Two electrons in a row of four wells, in one dimension

Two electrons (ħ = m = 1) move in the continuum on the whole line, in the potential v(x) = −3/cosh²(x + 3.75) − 3.5/cosh²(x + 1.25) − 3/cosh²(x − 0.75) − 3/cosh²(x − 3.75). They have the softened Coulomb repulsion w(r) = 2/√(r² + 1). E is the lowest singlet, and E′ the lowest triplet.

Bounds, including those on v, orbital energies and Onsager's cost, are rounded outwards (lower ones down, upper ones up). Gaps and the percentage recovered come from the printed numbers.

Cutting the line at ±8 with Neumann conditions can only lower E, and v ≥ −0.003 outside. With one or two electrons out there, their repulsion dropped and the rest bounded as below, the energy is at least −2.992 − 0.003 = −2.995 or −2 × 0.003 = −0.006. So a lower bound for |x| < 8 holds on the whole line, up to −2.995.

Inside the cuts, orbitals 1 to 7 have energies of at least −2.992, −2.358, −2.131, −2.049, −1.223, −0.719, −0.404. Dropping w gives E ≥ −2 × 2.992 = −5.984.

Onsager: w is positive definite, so the two electrons with countercharges 0.3, 0.8, 0.5 and 0.3 at −3.75, −1.25, 0.75 and 3.75 have energy ≥ 0, self-terms included. In place of their repulsion, v gains 0.3w(|x + 3.75|) + 0.8w(|x + 1.25|) + 0.5w(|x − 0.75|) + 0.3w(|x − 3.75|), at a cost of ½(2 + 0.3² + 0.8² + 0.5² + 0.3²)w(0) + 0.4w(2) + 0.24w(2.5) + 0.15w(3) + 0.15w(4.5) + 0.24w(5) + 0.09w(7.5) ≤ 3.884. The new levels inside the cuts give E ≥ −2 × 0.840 − 3.884 = −5.564, recovering 32% of w's effect (about 1.31).

A preliminary trial state gives E ≤ −4.67. Bazley's inequality w ≥ P[P(w + c)⁻¹P]⁻¹P − c holds for any projection P and shift c > 0. If P keeps the orbital products with energy under the cutoff −4.67 + c, all others stay at or above −4.67, and a finite matrix gives the bound. For the orbitals (1,1) alone, ⟨w⟩ ≈ 1.505 would become 1/0.6299 − 0.2 ≈ 1.388 at c = 0.2. The cutoff −4.47 keeps six singlets and gives −4.681. The best trial state's main configurations in the first eight orbitals have these uncertified weights.
orbitals | energy | in that matrix's lowest state | in the best trial state
(1,1) | −2 × 2.992 = −5.984 | 0.6167 | 0.5993
(1,3) | −2.992 − 2.131 = −5.123 | 0.2839 | 0.2932
(2,2) | −2 × 2.358 = −4.716 | 0.0590 | 0.0599
(1,4) | −2.992 − 2.049 = −5.041 | 0.0397 | 0.0437
(1,5) | −2.992 − 1.223 = −4.215 | left out | 0.0019
(2,5) | −2.358 − 1.223 = −3.581 | left out | 0.0005
(1,7) | −2.992 − 0.404 = −3.396 | left out | 0.0005
all others | – | 0.0007 | 0.0010

Rayleigh–Ritz with walls at ±8 gives upper bounds, and gaps are relative to w's effect, 1.31.
c | cutoff | Neumann states | lower | upper | gap | time
0.2 | −4.47 | 6 | −4.681 | −4.669 | 0.92% | 80 ms
1.5 | −3.17 | 16 | −4.6767 | −4.6756 | 0.084% | 80 ms
3 | −1.67 | 39 | −4.67641 | −4.67614 | 0.021% | 80 ms
10 | 5.33 | 188 | −4.6763377 | −4.6763314 | 0.00048% | 0.16 s
At the fixed cutoff −1.67, c = 0.15 gives −4.677011, c = 1.5 gives −4.676550, c = 3 gives −4.676402 and c = 3.3 gives only the omitted states' −1.67 − 3.3 = −4.97. Altogether −4.6763377 ≤ E ≤ −4.6763314.

The same method encloses the other state.
state | bound without w (inside the cuts) | main orbitals and weight | lower | upper | minus E
lowest triplet | −5.350 | (1,4), 75% | −4.6219450 | −4.6219367 | [0.0543864, 0.0544010]

Other repulsions give:
w | E | E′ − E
0.2/√(r² + 1) | [−5.83445, −5.83444] | [0.57610, 0.57612]
0.5/√(r² + 1) | [−5.61564, −5.61563] | [0.48925, 0.48927]
1/√(r² + 1) | [−5.26775, −5.26774] | [0.34484, 0.34487]
3/√(r² + 1) | [−4.40436, −4.40435] | [0.00092, 0.00094]